Partition function of an Ising spin glass on a random graph

Spins σ = ±1 on sites a to m have H = −ΣJσσ′ over 27 bonds.
J = 1: bk, ci, dm, eh, fi, gk
J = −1: cd, gm, hm, il
J = 2: ab, ah, al, ch, ck, hj, jm
J = −2: bh, bj, cg, de, df, di, gh, gj, jl, kl
Bound ln Z at kT = 4.

Bounds are rounded outwards (lower ones down, upper ones up), and the gaps between them come from the printed numbers.

As a trial state, keep only the tree al, bj, cd, ch, ck, de, df, di, gh, gj, jl, jm. Correlations multiply along it, with t₁ = tanh(1/4) = 0.2449 and t₂ = tanh(1/2) = 0.4621, so the other bonds' J⟨σσ⟩ are: ab via lj, 2t₂³; ah via ljg, −2t₂⁴; bh via jg, 2t₂³; bk via jghc, −t₂⁵; cg via h, 2t₂²; ci via d, t₁t₂; dm via chgj, −t₁t₂⁴; eh via dc, t₁t₂²; fi via d, t₂²; gk via hc, −t₂³; gm via j, t₂²; hj via g, 2t₂²; hm via gj, −t₂³; il via dchgj, t₁t₂⁵; kl via chgj, 2t₂⁵. Gibbs–Bogoliubov adds (t₁t₂ + 6t₂² + t₁t₂² + 2t₂³ − 2t₂⁴ − t₁t₂⁴ + t₂⁵ + t₁t₂⁵)/T to 13 ln 2 + 11 ln cosh(1/2) + ln cosh(1/4), so ln Z ≥ 10.755. Retuning the tree's correlations gives 11.062, with gh moving most, to −0.87.

If a random tree contains each bond with probability ρ, then H is the mean of tree models with couplings J/ρ, and convexity bounds ln Z from above. With the three trees
ab, al, bh, cg, dm, eh, fi, gj, gk, il, jl, jm
ah, al, bj, bk, cd, cg, ck, de, df, di, gm, hm
ah, bh, ch, ci, de, df, di, gh, hj, jl, jm, kl
equally likely, ln Z ≤ 13 ln 2 + (8/3) ln cosh(3/2) + (28/3) ln cosh(3/4) ≤ 13.703. Weighting all spanning trees by Π|J| makes ρ = |J| times the effective resistance: it runs from about 0.28 on hm to about 0.74 on de. The unrounded values give 13.639.

Any n sites can hold Σρ ≤ n − 1, and within that limit the best ρ evens out |J|/ρ. Taking the densest part each time, and then contracting it, gives the bonds among a, b, c, g, h, j, k, l, m, with Σ|J| = 32 for eight tree bonds; then the rest, with Σ|J| = 12 for four tree bonds. So ln Z ≤ 13 ln 2 + 8 ln cosh(1) + 4 ln cosh(3/4) ≤ 13.515, whatever the signs.

Splitting Z by the relative signs of some spins merges them into one, which feels the sum of their fields. Each line bounds one branch's ln Z with its own best ρ, after any constant ΣJσσ′/T among the merged spins.
a = j: field −2g + 4h + 2m; 12 ln 2 + 4 ln cosh(1) + 2 ln cosh(3/4) + 5 ln cosh(7/10) ≤ 11.7058
a = −j: field 4b + 2g + 4l − 2m; 12 ln 2 + 7 ln cosh(1) + 4 ln cosh(3/4) ≤ 12.3873
a = j = h: field −2b + 2c + e − 4g + m; 1 + 11 ln 2 + 2 ln cosh(1) + 2 ln cosh(3/4) + 6 ln cosh(2/3) ≤ 11.254
a = j = −h: field 2b − 2c − e + 3m; −1 + 11 ln 2 + ln cosh(3/4) + 9 ln cosh(25/36) ≤ 8.899
a = −j = h: field 2b + 2c + e + 4l − 3m; 11 ln 2 + ln cosh(1) + 4 ln cosh(13/16) + 5 ln cosh(3/4) ≤ 10.547
a = −j = −h: field 6b − 2c − e + 4g + 4l − m; 11 ln 2 + ln cosh(3/2) + 4 ln cosh(9/8) + 5 ln cosh(7/10) ≤ 11.745
The table sums Z over these branches and those of further splits, giving each its own retuned tree for the lower bound. The spins are picked greedily for the upper bound, in an untimed search. Gaps are relative to ln Z − 13 ln 2, which by enumeration is 2.466.
spins merged | ln Z ≥ | ln Z ≤ | gap | time
aj | 11.220 | 12.797 | 64% | 0.1 s
ajh | 11.293 | 12.424 | 46% | 0.3 s
ajhk | 11.350 | 11.910 | 23% | 0.5 s
ajhkd | 11.428 | 11.823 | 16% | 0.6 s
ajhkdi | 11.459 | 11.609 | 6.1% | 1 s
ajhkdig | 11.477 | 11.478 | 0.041% | 0.2 s

Of ten rings of 3 bonds, abh, cgk, ghm and hjm are frustrated; of 23 rings of 4 bonds, 12 are frustrated. Enumeration gives the levels −32 (×2), −30 (×2), −28 (×4), −26 (×14), … and ln Z = 11.477. Bethe's choice ρ = 1 gives 11.362, which the bounds already show to be too low. At other temperatures, without branching, ln Z is bounded as follows.
T | tree ≥ | exact | reweighted ≤
16 | 9.10 | 9.17 | 9.33
8 | 9.43 | 9.64 | 10.25
2 | 17.47 | 17.60 | 23.04
1 | 32.86 | 32.87 | 44.71